4 to 21 fermions held together by a power-law potential

N identical fermions move in the three-dimensional continuum at zero total momentum, with H = Σpᵢ²/2m + Σv(rᵢⱼ) over all pairs and v(r) = r³. Units are ħ = m = 1. They have two spin states. Bound the bottom E of the spectrum when these hold 2 + 2, 10 + 8 or 20 + 1 particles.

Bounds are rounded outwards (lower ones down, upper ones up), with each boson energy in the summary rounded up. Gaps come from the printed numbers.

Pairs. At zero total momentum H is the sum over pairs of ap² + v with a = 2/N (Hall–Post), so an even pair is above that operator's lowest even level, and an odd pair above its lowest odd one. Even pairs outnumber odd ones by at most Σ(column − row) over the Young diagram whose columns are the spin populations.
Stars. H is also half the sum, over each choice of a central particle, of the others moving independently around it in ap² + v with a = 1/(N − 1) (Lévy-Leblond). They must fill its levels by Pauli's rule. Let Fₙ be the sum of the lowest n states; labels such as 1p count the levels within a partial wave. A spin state with n particles then contributes [(N − n)Fₙ + nFₙ₋₁]/2.
Upper bounds come from determinants of oscillator orbitals, the lowest being exp(−r²/2s), filled in the order x, y, z, xx, xy, xz, yy, …. With Q quanta, their internal kinetic energy is (Q + (3/2)(N − 1))/2s, and their potential energy is a sum of Talmi integrals Iₖ, the means of v in the densities r²ᵏ exp(−r²/2s). As v is convex in r², any tangent α + λr² lies below it, and that solvable problem bounds E from the same side (envelope theory).

N = 2 + 2. At a = 1/2 the even and odd levels are at least 2.276 and 4.085. The diagram gives 0, so at least 3 of the 6 pairs are odd, and E ≥ 3 × 2.276 + 3 × 4.085 ≥ 19.08. At a = 1/3 the lowest states are at or above 1.784 (1s) and 3.202 (1p ×3), so E ≥ 2 F₂ + 2 F₁ = 2 × 4.986 + 2 × 1.784 ≥ 13.54. The determinant has Q = 2 and ⟨H⟩ = 3.25/s + (11/4)I₀ + (5/2)I₁ + (3/4)I₂. At s = 0.257, I₀, I₁, … ≈ 0.8316, 1.663, 2.661, so ⟨H⟩ ≈ 12.65 + 8.44 and E ≤ 21.09. The tangent at r = 1.09 has α ≈ −0.6475 and λ ≈ 1.635, so E ≥ 6α + 6.5√(8λ) ≥ 19.62.

N = 10 + 8. At a = 1/9 the even and odd levels are at least 0.923 and 1.656. The diagram gives −65, so at least 109 of the 153 pairs are odd, and E ≥ 44 × 0.923 + 109 × 1.656 ≥ 221.1. At a = 1/17 the lowest states are at or above 0.630 (1s), 1.131 (1p ×3), 1.671 (1d ×5) and 1.739 (2s), so E ≥ 4 F₁₀ + 5 F₉ + 5 F₈ + 4 F₇ = 4 × 14.117 + 5 × 12.378 + 5 × 10.707 + 4 × 9.036 ≥ 208.0. The determinant has Q = 26 and ⟨H⟩ = 25.75/s + (805/32)I₀ + (1415/16)I₁ − (35/2)I₂ + (753/16)I₃ + (315/32)I₄. At s = 0.132, I₀, I₁, … ≈ 0.30612, 0.61224, 0.97958, 1.3994, 1.8659, so ⟨H⟩ ≈ 195.08 + 128.93 and E ≤ 324.1. The tangent at r = 0.925 has α ≈ −0.39573 and λ ≈ 1.3875, so E ≥ 153α + 51.5√(36λ) ≥ 303.4.

N = 20 + 1. At a = 2/21 the even and odd levels are at least 0.841 and 1.510. The diagram gives −189, so on average at least 199.5 of the 210 pairs are odd, and E ≥ 10.5 × 0.841 + 199.5 × 1.510 ≥ 310.0. At a = 1/20 the lowest states are at or above 0.571 (1s), 1.026 (1p ×3), 1.516 (1d ×5), 1.578 (2s), 2.033 (1f ×7) and 2.114 (2p ×3), so E ≥ 0.5 F₂₀ + 10 F₁₉ + 10 F₁ = 0.5 × 33.380 + 10 × 31.266 + 10 × 0.571 ≥ 335.0. The determinant has Q = 45 and ⟨H⟩ = 37.5/s + (105/16)I₀ + (5355/32)I₁ − (2835/16)I₂ + (2415/8)I₃ − (1575/8)I₄ + (3465/32)I₅. At s = 0.119, I₀, I₁, … ≈ 0.262030, 0.524059, 0.838495, 1.19785, 1.59713, 2.03272, so ⟨H⟩ ≈ 315.13 + 208.12 and E ≤ 523.3. The tangent at r = 0.978 has α ≈ −0.4677 and λ ≈ 1.467, so E ≥ 210α + 75√(42λ) ≥ 490.4.

Summary. The first bound puts every pair in the even level. The gap is between the best lower bound and the upper one, relative to the trial state's kinetic energy.
N | no Pauli rule | parity | stars | envelope | upper bound | gap
2 + 2 | 13.65 | 19.08 | 13.54 | 19.62 | 21.09 | 12% (envelope)
10 + 8 | 141.2 | 221.1 | 208.0 | 303.4 | 324.1 | 11% (envelope)
20 + 1 | 176.6 | 310.0 | 335.0 | 490.4 | 523.3 | 10% (envelope)
Subtracting the energy of a Gaussian state of as many bosons proves that antisymmetry costs at least 19.62 − 13.71 = 5.91 for N = 4, 303.4 − 141.8 = 161.6 for N = 18 and 490.4 − 177.4 = 313.0 for N = 21.